Raising a 2-RDM bound without knowing the answer: the valence electrons of arsine with its As–H2, As–H3 and As–H4 bonds stretched to 2.40 Å

Arsine (AsH₃, SMILES [AsH3]), with its As–H2, As–H3 and As–H4 bonds stretched from 1.50 to 2.40 Å. We keep 8 electrons in 7 atom-centred combinations of RHF/def2-SVP orbitals, and freeze the other 28. They are 1 = s(As), 2 = p(As→H3), 3 = s(H3), 4 = p(As→H2), 5 = s(H2), 6 = p(As→H4), 7 = s(H4).

H = Σ h_pq E_pq + ½ Σ (pq|rs)(E_pq E_rs − δ_qr E_ps), where E_pq = a_p†a_q + b_p†b_q, and a and b annihilate up and down electrons. Our bounds are for this finite model, defined by these rounded integrals, with h_pq = h_qp, (pq|rs) = (qp|rs) = (rs|pq) and all others zero. Repulsion integrals under 2 were replaced by their mean field. All energies are in millihartree.
h11 = −2793, h22 = −2388, h33 = −1888, h44 = −2388, h55 = −1888, h66 = −2388, h77 = −1888, h12 = −125, h13 = −24, h14 = −125, h15 = −24, h16 = −125, h17 = −24, h23 = −65, h24 = −30, h25 = −5, h26 = −30, h27 = −5, h34 = −5, h35 = −3, h36 = −5, h37 = −3, h45 = −65, h46 = −30, h47 = −5, h56 = −5, h57 = −3, h67 = −65
(11|11) = 477, (11|22) = 391, (11|33) = 202, (11|44) = 391, (11|55) = 202, (11|66) = 391, (11|77) = 202, (22|22) = 406, (22|33) = 260, (22|44) = 351, (22|55) = 205, (22|66) = 351, (22|77) = 205, (33|33) = 659, (33|44) = 205, (33|55) = 156, (33|66) = 205, (33|77) = 156, (44|44) = 406, (44|55) = 260, (44|66) = 351, (44|77) = 205, (55|55) = 659, (55|66) = 205, (55|77) = 156, (66|66) = 406, (66|77) = 260, (77|77) = 659
(12|12) = 74, (13|13) = 2, (14|14) = 74, (15|15) = 2, (16|16) = 74, (17|17) = 2, (23|23) = 7, (24|24) = 26, (26|26) = 26, (45|45) = 7, (46|46) = 26, (67|67) = 7
(11|12) = −13, (11|13) = 2, (11|14) = −13, (11|15) = 2, (11|16) = −13, (11|17) = 2, (11|23) = −13, (11|24) = −4, (11|26) = −4, (11|45) = −13, (11|46) = −4, (11|67) = −13, (22|12) = 33, (22|14) = 7, (22|16) = 7, (22|24) = 5, (22|26) = 5, (22|45) = −7, (22|67) = −7, (33|12) = 45, (33|13) = −11, (33|23) = −3, (33|24) = 8, (33|26) = 8, (44|12) = 7, (44|14) = 33, (44|16) = 7, (44|23) = −7, (44|24) = 5, (44|46) = 5, (44|67) = −7, (55|14) = 45, (55|15) = −11, (55|24) = 8, (55|45) = −3, (55|46) = 8, (66|12) = 7, (66|14) = 7, (66|16) = 33, (66|23) = −7, (66|26) = 5, (66|45) = −7, (66|46) = 5, (77|16) = 45, (77|17) = −11, (77|26) = 8, (77|46) = 8, (77|67) = −3
(12|13) = −7, (12|14) = −5, (12|16) = −5, (12|23) = 10, (12|24) = 8, (12|26) = 8, (14|15) = −7, (14|16) = −5, (14|24) = 8, (14|45) = 10, (14|46) = 8, (16|17) = −7, (16|26) = 8, (16|46) = 8, (16|67) = 10, (23|24) = 2, (23|26) = 2, (24|45) = 2, (26|67) = 2, (45|46) = 2, (46|67) = 2

We want a good lower bound on the energy E of the lowest singlet, and will compare with a trial state only at the end. The variational 2-RDM (two-electron reduced density matrix) lower bound, or bootstrap, is a semidefinite program. Its unknowns are the one- and two-body moments (expectation values), and it minimizes ⟨H⟩ under conditions that the true state meets. The moments that it finds, the minimizer, need not be those of any state. They can be taken real, and averaged over spin rotations. We start with the sum rules ⟨N⟩ = 8, ⟨E_pq N⟩ = 8⟨E_pq⟩ and ⟨S²⟩ = 0, and with ⟨O†O⟩ ≥ 0 for every O that removes two electrons (the P condition), adds two (Q) or moves one (G). At each step we try further conditions, going on to larger ones, up to a limit, if none gains much. We shortlist them by their results, and from that list keep the cheapest that gains at least half as much as the best.

For orbital 1, say, α1 = a1†a1, β1 = b1†b1, α1′ = 1 − α1, n1 = E11, q1 = n1 − 1, S1 is its spin, and s1 projects on single occupation. Numbers are computed in floating point unless they are called proved. Proved bounds are rounded outwards. Unproved energies and gains can be off by 1 in their last digit, as we round them so that they add up. Working uses the printed numbers, an expectation value given without working uses the unrounded moments, and a 0 may be a small number rounded.

Step 1. P, Q and G give −11434.429. We show a few of the moments, rounded, in units of 10⁻⁴.
moment | meaning | minimizer
q3 | excess electrons in s(H3) | 347
q5 | excess electrons in s(H2) | 347
q7 | excess electrons in s(H4) | 347
q2q3 | excess electrons in p(As→H3) times excess electrons in s(H3) | −2018
q4q5 | excess electrons in p(As→H2) times excess electrons in s(H2) | −2018
q6q7 | excess electrons in p(As→H4) times excess electrons in s(H4) | −2018
S2·S3 | spin correlation of p(As→H3) and s(H3) | −5792
S4·S5 | spin correlation of p(As→H2) and s(H2) | −5792
S6·S7 | spin correlation of p(As→H4) and s(H4) | −5792
E32 | an electron from p(As→H3) to s(H3) | 7814
E54 | an electron from p(As→H2) to s(H2) | 7814
E76 | an electron from p(As→H4) to s(H4) | 7814

Erdahl's T1 condition is ⟨O†O + OO†⟩ ≥ 0 for any sum O of products of three annihilators. The three-body terms cancel. T2 is like T1, but for products of a creator followed by two annihilators. The negative eigenvalues of the whole T1 matrix, over spin orbitals, add up to −4715 in those units, with most weight on products of the orbitals 234 (5%), 236 (5%), 245 (5%) and 267 (5%). Those of T2 add up to −26264, led by 2†23 (2%), 4†45 (2%), 6†67 (2%) and 3†23 (2%).

To find the numbered tests, we scan thousands of simple inequalities at the minimizer, and pick a few that it breaks, favouring short ones with a large estimated gain.

(1) This tests the amplitude for moving two electrons from s(H3) and p(As→H2) to p(As→H3) and s(H2) with the T1 operators u = b2a4a5, v = a2b4a5 and w = a3a4b4, writing (u,v) for ⟨u†v + vu†⟩.
(u,u) = ⟨β2α4α5 + β2′α4′α5′⟩ = ⟨1 − β2 − α4 − α5 + β2α4 + β2α5 + α4α5⟩ = 10000 − 4867 − 4867 − 5174 + 2017 + 2894 + 85 = 88
(v,v) = ⟨α2β4α5 + α2′β4′α5′⟩ = ⟨1 − α2 − β4 − α5 + α2β4 + α2α5 + β4α5⟩ = 10000 − 4867 − 4867 − 5174 + 2017 + 2226 + 3946 = 3281
(w,w) = ⟨α3α4β4 + α3′α4′β4′⟩ = ⟨1 − α3 − α4 − β4 + α3α4 + α3β4 + α4β4⟩ = 10000 − 5174 − 4867 − 4867 + 2226 + 2894 + 918 = 1130
(u,v) = ⟨−a2†b4†b2a4⟩ = 625
(u,w) = ⟨−a5†b2†b4a3⟩ = −156
(v,w) = ⟨−a2†a5†a4a3⟩ = −1704
For O = 3u − v − w, (O,O) = 9(88) + 3281 + 1130 − 6(625) − 6(−156) + 2(−1704) = −1019, which is impossible.

(2) W = 5 S6·S7 − 3 S4·S6 vanishes unless p(As→H4) has an unpaired electron. If only orbital 7 has one too, W ≥ −15/4, and if only 4 has, W ≥ −¾. If both have, W is ½ in the quartet and −4 or 3 in the doublets. So W ≥ −4 s6.
⟨4 s6 + 5 S6·S7 − 3 S4·S6⟩ = 4(7898) + 5(−5792) − 3(937) = −179, which is impossible.

Braces limit O to some orbitals. Three sets in braces give the orbitals for each of O's three factors. Doublet or quartet limits O to that spin. Occupation probabilities are only the diagonal of a density matrix: each pattern of up and down electrons on the orbitals gets a nonnegative probability.
A condition's cost is its number of Lagrange multipliers: one for an equation or inequality, and r(r + 1)/2 for each spin block with r rows, which makes 3724 for P, Q and G. Its least eigenvalue is that of its matrix at the current minimizer, in the moments' units, with a row for each distinct product of operators. Its gain is the rise in the bound when we add it and solve again. Higher moments are chosen to make the least eigenvalue as large as possible, even where kept conditions share them.
To search for good orbitals for a type of condition, we estimate the gains of many choices, solve with up to three of the most promising, and list the best. Other candidates may just take the orbitals of a numbered test. In all we solve with 20 conditions, and list 9.
condition | cost | least eigenvalue | gain
(2) alone | 1 | – | 0.015
(1) alone | 1 | – | 0.278
occupation probabilities of {1,2,3} | 36 | 0.21 | 0.000
T1 on {4,5}{4,5}{2,3,6} | 84 | −138 | 0.510
T1 on {2,3,4,5} | 220 | −137 | 0.551
quartet T2 on {2,4,6,7} | 300 | −119 | 0.722
quartet T2 on {2,3,6,7} | 300 | −149 | 0.494
T2 on {2,4,6}†{2,6}{3,7} | 378 | −112 | 0.956
doublet T2 on {4,5,6,7}†{2}{2,3,6,7} | 406 | −131 | 0.901
We keep T1 on {4,5}{4,5}{2,3,6}, and the bound rises to −11433.919.

Step 2. From here on we mostly pick moments that have changed a lot, or that a test below depends on.
moment | meaning | last minimizer | minimizer
q4 | excess electrons in p(As→H2) | −266 | −234
S2·S4 | spin correlation of p(As→H3) and p(As→H2) | 937 | 824
S3·S6 | spin correlation of s(H3) and p(As→H4) | −1003 | −921
S6·S7 | spin correlation of p(As→H4) and s(H4) | −5792 | −5805
E32 | an electron from p(As→H3) to s(H3) | 7814 | 7851

The negative eigenvalues of T1 add up to −4214, led by 567 (7%), 267 (7%), 236 (7%) and 367 (6%). Those of T2 add up to −22188, led by 6†67 (3%), 7†67 (3%), 2†23 (2%) and 3†23 (2%).

(3) W = 5 S6·S7 − 3 S2·S6 vanishes unless p(As→H4) has an unpaired electron. If only orbital 7 has one too, W ≥ −15/4, and if only 2 has, W ≥ −¾. If both have, W is ½ in the quartet and −4 or 3 in the doublets. So W ≥ −4 s6.
⟨4 s6 + 5 S6·S7 − 3 S2·S6⟩ = 4(7890) + 5(−5805) − 3(923) = −234, which is impossible.

(4) X = q4 + q5, the electrons in p(As→H2) and s(H2) less 2, takes integer values, so X² ≥ X.
⟨X⟩ = ⟨q4 + q5⟩ = −234 + 361 = 127
⟨X²⟩ = ⟨2 − s4 − s5 + 2 q4q5⟩ = 20000 − 7887 − 7953 + 2(−2031) = 98
⟨½X(X − 1)⟩ = ½(98) − ½(127) = −14.5, which is impossible.

(5) This tests the amplitude for moving two electrons from s(H3) and p(As→H4) to p(As→H3) and s(H4) with the T1 operators u = a2a3b6, v = a2b2a7 and w = b2a3a6.
(u,u) = ⟨α2α3β6 + α2′α3′β6′⟩ = ⟨1 − α2 − α3 − β6 + α2α3 + α2β6 + α3β6⟩ = 70
(v,v) = ⟨α2β2α7 + α2′β2′α7′⟩ = ⟨1 − α2 − β2 − α7 + α2β2 + α2α7 + β2α7⟩ = 1128
(w,w) = ⟨β2α3α6 + β2′α3′α6′⟩ = ⟨1 − β2 − α3 − α6 + β2α3 + β2α6 + α3α6⟩ = 3307
(u,v) = ⟨−a7†b2†b6a3⟩ = −147
(u,w) = ⟨−a2†b6†b2a6⟩ = 616
(v,w) = ⟨−a2†a7†a6a3⟩ = −1720
For O = 3u − v − w, (O,O) = 9(70) + 1128 + 3307 − 6(−147) − 6(616) + 2(−1720) = −1189, which is impossible.

We can ask that a few orbitals have a positive reduced density matrix, with only the electron numbers and spins that the other orbitals can complete. Its higher moments are new unknowns, shared with any other condition on those orbitals. A density matrix has a row for each allowed state.
We solve with 19 conditions, and list 11.
condition | cost | least eigenvalue | gain
(5) alone | 1 | – | 0.513
density matrix of {4,5} | 15 | −1.8 | 0.017
(4) for every choice of orbitals | 21 | – | 0.018
density matrix of {2,6,7} | 105 | −13 | 0.714
T1 on {3,6}{2,3,7}{2,6,7} | 181 | −140 | 0.863
T1 on {2,3,6,7} | 220 | −150 | 0.888
quartet T2 on {2,4,6,7} | 300 | −130 | 1.118
doublet T2 on {2,3,4}†{1,7}{1,6,7} | 300 | −166 | 1.081
density matrices of {1,6,7}, {2,3,6} and {2,6,7} | 315 | −13 | 1.604
T2 on {2,3,4}†{1,7}{1,6,7} | 345 | −166 | 1.081
T2 on {2,4,6}†{2,6}{3,7} | 378 | −113 | 0.690
The last addition has raised the gain of quartet T2 on {2,4,6,7} from 0.722 to 1.118. We keep T1 on {3,6}{2,3,7}{2,6,7}, and the bound rises to −11433.056.

Step 3.
moment | meaning | last minimizer | minimizer
q6q7 | excess electrons in p(As→H4) times excess electrons in s(H4) | −2027 | −2054
S2·S6 | spin correlation of p(As→H3) and p(As→H4) | 923 | 705
S3·S7 | spin correlation of s(H3) and s(H4) | 879 | 676
E76 | an electron from p(As→H4) to s(H4) | 7838 | 7880
E61E71 | electrons from s(As) to p(As→H4) and from s(As) to s(H4) | 655 | 665

The negative eigenvalues of T1 add up to −3445, led by 567 (6%), 457 (6%), 467 (6%) and 456 (6%). Those of T2 add up to −18053, led by 6†67 (2%), 4†45 (2%), 7†67 (2%) and 5†45 (2%).

(6) This tests the amplitude for moving two electrons from s(As) to p(As→H4) and s(H4) with the T1 operators u = a6a7b7, v = a1b1a7 and w = a1a7b7.
(u,u) = ⟨α6α7β7 + α6′α7′β7′⟩ = ⟨1 − α6 − α7 − β7 + α6α7 + α6β7 + α7β7⟩ = 8
(v,v) = ⟨α1β1α7 + α1′β1′α7′⟩ = ⟨α7 + α1′β1′ − α1′α7 − β1′α7⟩ = 5105
(w,w) = ⟨α1α7β7 + α1′α7′β7′⟩ = ⟨α1′ − α1′α7 − α1′β7 + α7β7⟩ = 1194
(u,v) = ⟨−a6†b7†b1a1⟩ = −332
(u,w) = ⟨−a6†a1 + a6†a1α7 + a6†a1β7⟩ = −63
(v,w) = ⟨b7†b1α1′ − b7†b1α7⟩ = −88
For O = 17u + v + w, (O,O) = 289(8) + 5105 + 1194 + 34(−332) + 34(−63) + 2(−88) = −4995, which is impossible.

We solve with 14 conditions, and list 8.
condition | cost | least eigenvalue | gain
T1 on {1,6,7} | 37 | −32 | 0.529
density matrix of {1,6,7} | 105 | −2.4 | 0.648
quartet T2 on {1,2,4,6}†{4,6,7}{5,6,7} | 300 | −99 | 0.399
quartet T2 on {3,4,5,7} | 300 | −39 | 0.415
density matrices of {1,6,7}, {2,3,6} and {2,6,7} | 315 | −2.4 | 0.786
density matrices of {1,2,3}, {1,4,5}, {1,6,7} and {4,6,7} | 420 | −7.9 | 1.954
T1 on {1,6,7}{4,5,7}{1,5,6,7} | 616 | −123 | 1.095
doublet T2 on {1,2,4,5,6}†{1,7}{1,6,7} | 820 | −133 | 0.719
We keep the density matrices of {1,2,3}, {1,4,5}, {1,6,7} and {4,6,7}, and the bound rises to −11431.102.

Step 4.
moment | meaning | last minimizer | minimizer
S3·S4 | spin correlation of s(H3) and p(As→H2) | −924 | −704
S3·S5 | spin correlation of s(H3) and s(H2) | 808 | 659
S5·S6 | spin correlation of s(H2) and p(As→H4) | −1039 | −879
E54 | an electron from p(As→H2) to s(H2) | 7836 | 7866
E75E46 | electrons from s(H2) to s(H4) and from p(As→H4) to p(As→H2) | −3084 | −3199

The negative eigenvalues of T1 add up to −3702, led by 567 (8%), 457 (7%), 234 (6%) and 456 (6%). Those of T2 add up to −17042, led by 5†45 (2%), 4†45 (2%), 7†67 (2%) and 6†67 (2%).

(7) This tests the amplitude for moving two electrons from s(H2) and p(As→H4) to p(As→H2) and s(H4) with the T1 operators u = b5a6a7, v = a4a7b7 and w = a5a6b7.
(u,u) = ⟨β5α6α7 + β5′α6′α7′⟩ = ⟨1 − β5 − α6 − α7 + β5α6 + β5α7 + α6α7⟩ = 85
(v,v) = ⟨α4α7β7 + α4′α7′β7′⟩ = ⟨1 − α4 − α7 − β7 + α4α7 + α4β7 + α7β7⟩ = 1100
(w,w) = ⟨α5α6β7 + α5′α6′β7′⟩ = ⟨1 − α5 − α6 − β7 + α5α6 + α5β7 + α6β7⟩ = 3322
(u,v) = ⟨a4†b7†b5a6⟩ = 136
(u,w) = ⟨−a5†b7†b5a7⟩ = 577
(v,w) = ⟨a4†a7†a6a5⟩ = 1736
For O = 3u + v − w, (O,O) = 9(85) + 1100 + 3322 + 6(136) − 6(577) − 2(1736) = −931, which is impossible.

T2′ extends T2 by letting each of its two squares add its own single annihilators, on any of the same orbitals, to O.
We solve with 21 conditions, and list 11.
condition | cost | least eigenvalue | gain
(7) alone | 1 | – | 0.219
occupation probabilities of {5,6,7} | 36 | 0.94 | 0.000
density matrices of {2,3,4}, {4,5,6}, {4,5,7} and {5,6,7} | 420 | −8.1 | 0.472
T1 on {1,6,7}{4,5,7}{1,5,6,7} | 616 | −134 | 0.541
density matrix of {2,4,5,7} | 902 | −2.6 | 0.993
density matrix of {4,5,6,7} | 902 | −4.4 | 0.698
doublet T2 on {4,5,6,7}†{6,7}{4,5,6,7} | 1176 | −176 | 0.467
T1 on {6,7}{1,3,4,6}{1,3,4,5,7} | 1264 | −156 | 0.607
quartet T2 on {2,4,5,6,7} | 1275 | −121 | 0.879
T1 on {2,3,4,5,6,7} | 2695 | −163 | 1.129
T2′ on {4,5,6,7} | 2928 | −245 | 0.531
We keep the density matrix of {2,4,5,7}, and the bound rises to −11430.109.

Step 5.
moment | meaning | last minimizer | minimizer
S4·S7 | spin correlation of p(As→H2) and s(H4) | −950 | −707
S5·S6 | spin correlation of s(H2) and p(As→H4) | −879 | −708
S5·S7 | spin correlation of s(H2) and s(H4) | 865 | 612
E54 | an electron from p(As→H2) to s(H2) | 7866 | 7895
E76 | an electron from p(As→H4) to s(H4) | 7861 | 7905

The negative eigenvalues of T1 add up to −3923, led by 467 (6%), 235 (6%), 236 (5%) and 567 (5%). Those of T2 add up to −16221, led by 6†67 (2%), 4†23 (2%), 4†45 (2%) and 5†67 (2%).

We solve with 5 conditions, and list 4.
condition | cost | least eigenvalue | gain
density matrices of {2,4,6,7} and {2,5,6,7} | 1804 | −2.2 | 0.889
T1 on {2,3,4,5,6,7} | 2695 | −154 | 0.557
quartet T2 on {2,3,4,5,6,7} | 4095 | −110 | 0.921
T1 on {2,4,5}{1,2,3,5,6,7}{1,3,4,5,6,7} | 4774 | −162 | 0.708
We keep the density matrices of {2,4,6,7} and {2,5,6,7}, and the bound rises to −11429.220.

Step 6.
moment | meaning | last minimizer | minimizer
S2·S6 | spin correlation of p(As→H3) and p(As→H4) | 670 | 583
S2·S7 | spin correlation of p(As→H3) and s(H4) | −728 | −653
S3·S7 | spin correlation of s(H3) and s(H4) | 668 | 597
E32 | an electron from p(As→H3) to s(H3) | 7908 | 7942
E54 | an electron from p(As→H2) to s(H2) | 7895 | 7923

The negative eigenvalues of T1 add up to −2665, led by 235 (8%), 234 (7%), 567 (6%) and 467 (6%). Those of T2 add up to −12068, led by 5†23 (2%), 5†45 (2%), 3†23 (2%) and 4†23 (2%).

We solve with 8 conditions, and list 4.
condition | cost | least eigenvalue | gain
occupation probabilities of {2,3,5} | 36 | 0.58 | 0.000
doublet T2 on {1,3,4,5,6,7}†{2,3,7}{1,2,3,7} | 4095 | −132 | 0.231
T2 on {2,3,4,5,7}†{2,4,5}{3,4,5,7} | 6085 | −98 | 0.113
all of T1 | 6958 | −142 | 0.682
We keep all of T1, and the bound rises to −11428.538.

Step 7.
moment | meaning | last minimizer | minimizer
S1·S5 | spin correlation of s(As) and s(H2) | −44 | −36
S3·S5 | spin correlation of s(H3) and s(H2) | 619 | 606
S3·S6 | spin correlation of s(H3) and p(As→H4) | −659 | −676
E54 | an electron from p(As→H2) to s(H2) | 7923 | 7930
E76 | an electron from p(As→H4) to s(H4) | 7920 | 7928

The negative eigenvalues of T2 add up to −1719, led by 2†23 (4%), 3†23 (4%), 2†33 (4%) and 1†12 (3%).

We solve with 9 conditions, and list 6.
condition | cost | least eigenvalue | gain
occupation probabilities of {1,2,4} | 36 | 2.0 | 0.000
density matrices of {1,2,4}, {1,2,5}, {1,2,6} and {1,2,7} | 420 | 0.43 | 0.000
doublet T2 on {1,3,4,5,6,7}†{2,3,7}{1,2,3,7} | 4095 | −5.6 | 0.024
doublet T2 on {1,2,3,4,5} | 7875 | −7.9 | 0.017
quartet T2 on {1,2,3,4,5,7}†{1,3,4,5,6,7}{2,3,4,5,6,7} | 8001 | −13 | 0.314
T2 on {1,2,3,4,5,6,7}†{2,3,7}{1,2,3,4,5} | 20223 | −49 | 0.464
The last addition has cut the gain of doublet T2 on {1,3,4,5,6,7}†{2,3,7}{1,2,3,7} from 0.231 to 0.024. We keep quartet T2 on {1,2,3,4,5,7}†{1,3,4,5,6,7}{2,3,4,5,6,7}, and the bound rises to −11428.224.

We stop here, as the conditions' gains have become small next to their total so far.

How much is still missing? The bound has risen by 6.205, while the sum of T2's negative eigenvalues, in units of 10⁻³, has gone from −2626 to −113. But that sum can't see what T2 itself misses, so a small one doesn't mean a small gap. To know, we need an upper bound.
A configuration lists the number of electrons in each orbital. The upper bound comes from a trial state, here the lowest singlet eigenvector, at −11426.284. Its main configurations, with their weights rounded down, are 2111111 48.9%, 2021111 7.4%, 2110211 7.4%, 2111102 7.4%, 2111120 5.2%, 2112011 5.2%. So the gap was 8.145 and is now 1.940, with 76% of it closed.

These seven additions cost 18350. Leaving out each addition in turn would lose 0.000, 0.000, 0.199, 0.233, 0.238, 0.312 and 0.314. So T1 on {3,6}{2,3,7}{2,6,7}, for one, could now be dropped. For comparison, P, Q and G would leave 3.420 with all of T1 at a cost of 6958, or 0.340 with all of T2′ at a cost of 74781.

For the conditions that we kept, the Lagrange multipliers write H as a constant plus terms with nonnegative expectation values (a sum-of-squares certificate, too long to print). Rounding them and the trial state, checking in exact arithmetic and rounding the result outwards proves −11428.225 ≤ E ≤ −11426.283.
Evaluating the certificate in the trial state shows where the remaining gap is, rounded so as to add up: 0.008 in P, 0.335 in Q, 0.587 in G, 0.089 in the density matrices of {1,2,3}, {1,4,5}, {1,6,7} and {4,6,7}, 0.068 in the density matrix of {2,4,5,7}, 0.085 in the density matrices of {2,4,6,7} and {2,5,6,7}, 0.355 in all of T1 and 0.413 in quartet T2 on {1,2,3,4,5,7}†{1,3,4,5,6,7}{2,3,4,5,6,7}. The other conditions have under 0.001 each.